Moment hierarchy for the mixed-spin (1/2, 1) Heisenberg model on the centred pyrochlore lattice, J = (1, 1)

Spins 1/2 (A sites) and 1 (B sites) sit on the infinite centred pyrochlore lattice (an extra site inside every tetrahedron). Its 3D cell has six sites (A1 to A4, B1, B2), and A2(0,1,0) is A2 shifted by (0,1,0) cells. Each cell's 20 bonds form two symmetry classes:
class 1, J₁ = 1: A1–A2, A1–A2(0,1,0), A1–A3, A1–A3(1,0,0), A1–A4, A1–A4(0,0,−1), A2–A3, A2–A3(1,−1,0), A2–A4, A2–A4(0,−1,−1), A3–A4, A3–A4(−1,0,−1) (making a connected net)
class 2, J₂ = 1: A1–B1, A1–B2, A2–B1(0,−1,0), A2–B2, A3–B1(−1,0,0), A3–B2, A4–B1(0,0,1), A4–B2 (spokes, making a connected net)
H = Σ J Sᵢ·Sⱼ counts each bond once, with ħ = 1. Bound the ground-state energy per site, e.

Bounds and proved ranges are rounded outwards (lower ends down, upper ends up). Gaps and percentages come from the printed numbers.

Let c₁, c₂ be the means of ⟨S·S⟩ over each class. Then e = 2c₁ + (4/3)c₂. Squares give a first bound. Their four-spin terms cancel by S×S = iS, and an unbonded pair is given its extreme S·S.
Let S be B1's spin, and L₂ the sum over A1, A2(0,1,0), A3(1,0,0), A4(0,0,−1). For U = −0.5 S + 0.5 L₂ + iS×L₂ and V = 2 + S·L₂,
  0 ≤ U†·U + V² = 4.5 + 4.5 S·L₂ + 2.25 L₂².
On average S·L₂ = 4c₂ and L₂² = 3 + 12c₁, so 27c₁ + 18c₂ ≥ −11.25.
Multiplying by 2/27 gives e ≥ −0.8334.

Any state bounds e from above. These repeat a unit along the given cell vectors, perhaps with commuting or disjoint gates on top, so that interval arithmetic can evaluate them on the infinite lattice.
optimized unit | repeated by | e ≤
six unentangled spins | (1,0,0) (0,1,0) (0,0,1) | −0.3333
six spins with 20 commuting gates exp(−iθSᶻSᶻ), one a bond, in local axes | (1,0,0) (0,1,0) (0,0,1) | −0.5581
two 12-site clusters | (1,0,0) (1,−1,1) (0,2,2) | −0.5768
two 12-site clusters joined by four 4-site gates | (1,0,0) (1,−1,1) (0,2,2) | −0.6214

The matrix ⟨P†Q⟩ over any list of operators is positive semidefinite in every state. A ground state averaged over symmetries keeps its energy, so entries can be equated under translations and 48 point operations, and many vanish or coincide by spin symmetries and time reversal. Optimizing over the remaining entries, or moments, is a semidefinite program, whose dual certificate is verified in interval arithmetic. Lists are centred on A1 and B1, with 1 included, and reach is the sum of an operator's sites' distances from the centre, in bonds. For example, with A1, A2, B1 as sites 0 to 2, the matrix's real part, summed over components, includes
P \ Q | S₀ | S₁ | S₂ | iS₀×S₁ | iS₀×S₂
S₀ | 3/4 | c₁ | c₂ | −c₁ | −c₂
S₁ | c₁ | 3/4 | ⟨S₁·S₂⟩ | c₁ | 0
S₂ | c₂ | ⟨S₁·S₂⟩ | 2 | 0 | c₂
iS₀×S₁ | −c₁ | c₁ | 0 | 3/8 − (1/2)c₁ | (1/2)⟨S₁·S₂⟩
iS₀×S₂ | −c₂ | 0 | c₂ | (1/2)⟨S₁·S₂⟩ | 1 − (1/2)c₂

rung | operators added (how many at each centre) | moments | e ≥ | relative gap to −0.6214 | uncertified c₁, c₂ | seconds
1 | Sᵢ to reach 1 (9+5) | 6 | −0.8334 | 34% | −0.08, −0.50 | <0.1
2 | Sᵢ to reach 3 (99+69) | 72 | −0.8334 | 34% | −0.08, −0.50 | 0.1
3 | Sᵢ·Sⱼ on bonds to reach 4 (80+50) | 189 | −0.7553 | 22% | −0.005, −0.56 | 0.3
4 | Sᵢ×Sⱼ on bonds to reach 3 (44+26) | 284 | −0.7109 | 14% | −0.02, −0.50 | 0.6
5 | rank-2 SᵢSⱼ on bonds to reach 4 (80+50) | 405 | −0.7109 | 14% | −0.02, −0.50 | 0.7
6 | products of spins two steps apart to reach 2 (120+48) | 849 | −0.7090 | 14% | −0.01, −0.52 | 2
7 | three-spin products to reach 2 (112+24) | 1162 | −0.6902 | 11% | −0.03, −0.48 | 4
8 | Sᵢ·Sⱼ on bonds to reach 7 (416+302); Sᵢ×Sⱼ on bonds to reach 5 (152+98); rank-2 SᵢSⱼ on bonds to reach 7 (416+302); three-spin products to reach 3 (240+104) | 5101 | −0.6743* | 8.5% | −0.02, −0.48 | 120
Rank 2 is the symmetric traceless part of the tensor product, and pairs two steps apart get all three products. Three-spin products live on connected triples, as Sᵢ(Sⱼ·Sₖ) and Sᵢ·(Sⱼ×Sₖ). A * marks a valid bound from a solve that stopped short.

Starting from rung 7's −0.6902, each group of operators is either dropped or extended by one shell, and the extensions' gains were used to choose rung 8:
operators | e ≥ if dropped | next reach (how many) | moments | e ≥ if extended
Sᵢ | −0.6959 | 4 (207+153) | 1909 | −0.6902
Sᵢ·Sⱼ on bonds | −0.6928 | 5 (152+98) | 1446 | −0.6896
Sᵢ×Sⱼ on bonds | −0.6961 | 4 (80+50) | 1162 | −0.6900
rank-2 SᵢSⱼ on bonds | −0.6902 | 5 (152+98) | 2005 | −0.6902
products of spins two steps apart | −0.6916 | 3 (336+192) | 2331 | −0.6891
three-spin products | −0.7090 | 3 (240+104) | 1633 | −0.6755
Dropping three-spin products costs most, 0.0188 or 27% of that rung's gap. Of the extensions that were run, that of three-spin products gains most, 0.0147 or 21% of that rung's gap. Adding Sᵢ·Sⱼ on bonds gained 0.0781 at first, but only 0.0026 of that is lost by dropping them now.

Rung 8 raises the −0.8334 worked out above to −0.6743, with a separate certificate that isn't printed. So −0.6743 ≤ e ≤ −0.6214, which is 0.2881 to 0.3410 below the unentangled state's −0.3333. Minimizing and maximizing a mean under rung 7 and e ≤ −0.6214 bounds it too.
symmetry-averaged mean | rung 8, uncertified | best trial state | proved range
c₁ | −0.017 | −0.009 | −0.135 to 0.110
c₂ | −0.481 | −0.452 | −0.631 to −0.264
S·S on A1–B1(−1,0,0) (2 steps) | −0.030 | not run | −0.281 to 0.247
S·S on A1–A2(1,0,0) (2 steps) | 0.016 | not run | −0.126 to 0.141
S·S on A1–A1(1,−1,0) (3 steps) | 0.003 | not run | ≥ −0.269
S·S on A1–B1(1,−1,0) (3 steps) | −0.027 | not run | −0.412 to 0.273
S·S on A1–B1(1,−1,1) (4 steps) | −0.026 | not run | not run

At other values of J₂, rung 7 and a state with commuting gates, its repeating unit and angles chosen afresh for each row, give these bounds, beside the rung's uncertified means:
J₂ | e ≥ | e ≤ | relative gap | c₁ | c₂ | S·S on A1–B1(−1,0,0)
0.25 | −0.3909 | −0.2991 | 31% | −0.18 | −0.10 | 0.01
0.5 | −0.4459 | −0.3372 | 32% | −0.14 | −0.23 | 0.02
0.75 | −0.5476 | −0.4388 | 25% | −0.09 | −0.37 | 0.03
1.25 | −0.8618 | −0.6894 | 25% | 0.02 | −0.54 | −0.02
1.5 | −1.0497 | −0.8688 | 21% | 0.06 | −0.58 | −0.05
2 | −1.4672 | −1.2870 | 14% | 0.15 | −0.66 | −0.20